Quantum Max Cut on a graph with 7 vertices and 10 edges

On 7 qubits, hᵢⱼ = (1 − SWAPᵢⱼ)/2 projects on a singlet. Bound the top eigenvalue λ of Σ hᵢⱼ over the 10 edges 1–2, 1–3, 2–3, 3–4, 3–5, 3–6, 3–7, 4–5, 5–6, 5–7.

Bounds are rounded outwards (lower ones down, upper ones up). Percentages come from the printed bounds, and the share of λ that the matching achieves is rounded down.

Any state's score bounds λ from below. A maximum cut, {1,2,4,6,7} | {3,5}, misses 1–2, 3–5, and scores 8/2 as a product state. Singlets on the matching 1–2, 3–7, 5–6 leave 1/4 on the other edges, and score 3 + 7/4 = 4.75.

From above, a star of d edges has Σh ≤ (d+1)/2, so the positive parts of 2⟨h⟩ − 1 form a fractional matching. Its dual, yᵢ + yⱼ ≥ 1 with y = 1 on {2,3,5} (0 elsewhere), gives λ ≤ (10 + 3)/2 = 6.5.

Squares of Hermitian operators are nonnegative, and expand by h² = h and {hᵢⱼ, hᵢₖ} = (hᵢⱼ + hᵢₖ − hⱼₖ)/2.
  (2 − (h₃₄ + h₃₅ + h₃₆ + h₃₇))² = 4 − 1.5(h₃₄ + h₃₅ + h₃₆ + h₃₇) − 0.5(h₄₅ + h₄₆ + h₄₇ + h₅₆ + h₅₇ + h₆₇), weight 3
  (2 − (h₃₅ + h₄₅ + h₅₆ + h₅₇))² = 4 − 1.5(h₃₅ + h₄₅ + h₅₆ + h₅₇) − 0.5(h₃₄ + h₃₆ + h₃₇ + h₄₆ + h₄₇ + h₆₇), weight 3
  (3 − 2(h₁₂ + h₁₃ + h₂₃))² = 9 − 6(h₁₂ + h₁₃ + h₂₃), weight 1
The weighted sum is ≥ 0, with constant 3×4 + 3×4 + 9 = 33. Dropping non-edges, each coefficient of −h should reach 6:
  1–2: 6
  1–3, 2–3: 6
  3–4, 3–6, 3–7: 3×1.5 + 3×0.5 = 6
  3–5: 2×3×1.5 = 9
  4–5, 5–6, 5–7: 3×0.5 + 3×1.5 = 6
So λ ≤ 33/6 = 5.5.

An eigenstate of total spin 1/2 attains this, so λ = 5.5 exactly, and the stars are 18% off. At level k of a hierarchy, a semidefinite program finds the best sum of squares of degree-k polynomials in Paulis or swaps:
  Pauli level 1 (8 moments): λ ≤ 7.3751, 34% off
  swap level 1 (28 moments): λ ≤ 5.50001, <0.001% off

Total spin 7/2 scores 0. For each lower total spin S, the top eigenvalue, and its bound from swap level 1 with ⟨hS²⟩ = S(S+1)⟨h⟩ imposed:
  S = 5/2, irrep [6,1], dimension 7 − 1 = 6: 3.5; bound 3.501
  S = 3/2, irrep [5,2], dimension 21 − 7 = 14: 5; bound 5.001
  S = 1/2, irrep [4,3], dimension 35 − 21 = 14: 5.5; bound 5.501
Only S = 1/2 has a bound reaching λ.

By the printed squares alone, the matching achieves 4.75/5.5 ≥ 86.3% of λ.